16 particles with the Coulomb repulsion 1/r in a periodic 2D cell

16 identical classical particles lie in a periodic cell of area 16, which is a rhombus with cos γ = 1/4. They and their images interact by v(r) = 1/r, in a uniform neutralizing background. Enclose e₀, the least value of the energy per particle e.

Bounds, including those on the frustration, are rounded outwards (lower ones down, upper ones up) after allowing for numerical error, which can move even a round value. Gaps come from the printed bounds.

The edges are 4.065, 4.065, and the wave exp(2πik·x) with indices (n₁ n₂) has k² = q/30.984, where q = 2n₁² + 2n₂² − n₁n₂. Take Ewald's split v = s + w with s = erfc(√π r)/r, and let a hat denote the Fourier transform. Then e = b + ½ Σ s(r) + ½ Σ m ŵ(k). The first sum is over a particle's partners and images, averaged over particles, and the second over k ≠ 0, with m = |Σ exp(2πik·x)|²/256. The constant is b = [−ŝ(0) − w(0)]/2 = −2. Both sums are nonnegative, so e₀ ≥ −2.0001.

A Bravais lattice fits if its reciprocal basis has integer indices with determinant ±16. The best found are:
basis | q | first three r (partners) | ½ Σ s | ½ Σ m ŵ | e, at most
(4 0) (1 −4) | 32, 38 | 1.016 (2), 1.107 (4), 1.814 (4) | 0.02063 | 0.02063 | −1.95874
(2 4) (3 −2) | 32, 32 | 1.016 (4), 1.245 (2), 1.607 (2) | 0.02285 | 0.02285 | −1.95430
(1 4) (4 0) | 30, 32 | 0.984 (2), 1.016 (2), 1.415 (4) | 0.02510 | 0.02510 | −1.94980
(3 −1) (1 5) | 23, 47 | 0.862 (2), 1.232 (2), 1.245 (2) | 0.0389 | 0.0389 | −1.9222
None of 304 numerical descents beats the first.

Following Delsarte and Yudin, move a function g(x) = Σ g_k cos(2πk·x)/16 from the first sum to the second. Both stay nonnegative if g lies below s summed over images and g_k ≥ −ŵ(k), and the bound rises by [g₀ − g(0)]/2. Linear programs find g, and Taylor bounds on boxes prove the inequality. Gaps are relative to the 0.0413 between b and the upper bound. Unused waves have g_k = 0, so their ½ Σ m ŵ is dropped, which is listed for the best trial on the same scale. The relaxed (dual) optimum can give an unused wave an impossible m ≤ −0.002, and the first with k² < 5.5 is named.
q up to | waves | lower bound | gap | dropped | violated | seconds
8 | 16 | −1.9956 | 89% | 50% | m(2 −1) = −0.39 | 0.2
20 | 36 | −1.9821 | 57% | 50% | m(3 −1) = −0.22 | 0.2
32 | 58 | −1.9714 | 31% | 24% | m(5 1) = −0.021 | 0.5
68 | 114 | −1.95960 | 2.1% | under 0.1% | m(6 0) = −0.049 | 0.6
102 | 170 | −1.95911 | 0.90% | under 0.1% | m(7 −1) = −0.012 | 1.5
155 | 256 | −1.95904 | 0.73% | under 0.1% | m(7 −4) = −0.055 | 3.1
So −1.95904 ≤ e₀ ≤ −1.95874.

Some waves of the best certificate, with m averaged over those related by symmetry (uncertified; 0 means zero within the solvers' tolerance):
indices | number | q | k | ŵ | ŵ + g_k | m, relaxed | m, trial
(1 0) | 4 | 2 | 0.254 | 2.06 | 2.10 | 0 | 0
(1 1) | 2 | 3 | 0.311 | 1.40 | 1.43 | 0 | 0
(1 −1) | 2 | 5 | 0.402 | 0.782 | 0.799 | 0 | 0
(3 0) | 4 | 18 | 0.762 | 0.0736 | 0.0524 | 0 | 0
(2 −2) | 2 | 20 | 0.803 | 0.0548 | 0.0360 | 0 | 0
(3 2) | 4 | 20 | 0.803 | 0.0548 | 0.0342 | 0 | 0
(3 −1) | 4 | 23 | 0.862 | 0.0357 | 0.0180 | 0 | 0
(3 3) | 2 | 27 | 0.933 | 0.0207 | 0.00442 | 0 | 0
(4 1) | 4 | 30 | 0.984 | 0.0139 | 0 | 0.022 | 0
(3 −2) | 4 | 32 | 1.016 | 0.0107 | 0 | 0.050 | 0
(4 0) | 4 | 32 | 1.016 | 0.0107 | 0 | 0.40 | 0.50
(4 2) | 4 | 32 | 1.016 | 0.0107 | 0 | 0.038 | 0
(4 −1) | 4 | 38 | 1.107 | 0.00497 | 0 | 0.47 | 0.50
(4 3) | 4 | 38 | 1.107 | 0.00497 | 0 | 0.48 | 0.50
(3 −3) | 2 | 45 | 1.205 | 0.00209 | 0 | 0.043 | 0
(5 1) | 4 | 47 | 1.232 | 0.00164 | 0 | 0.054 | 0
(4 −2) | 4 | 48 | 1.245 | 0.00145 | 9.9×10⁻⁵ | 0 | 0
(4 4) | 2 | 48 | 1.245 | 0.00145 | 0.0014 | 0 | 0
(5 2) | 4 | 48 | 1.245 | 0.00145 | 0.0012 | 0 | 0
(5 0) | 4 | 50 | 1.270 | 0.00114 | 0.00071 | 0 | 0
Over all waves, and from unrounded values, the trial's ½ Σ (ŵ + g_k) m is under 1% of the gap, and its pairs' s − g is the rest.

The infinite triangular crystal has e = −1.96052. This cell provably frustrates it, by between 0.0014 and 0.0018 per particle.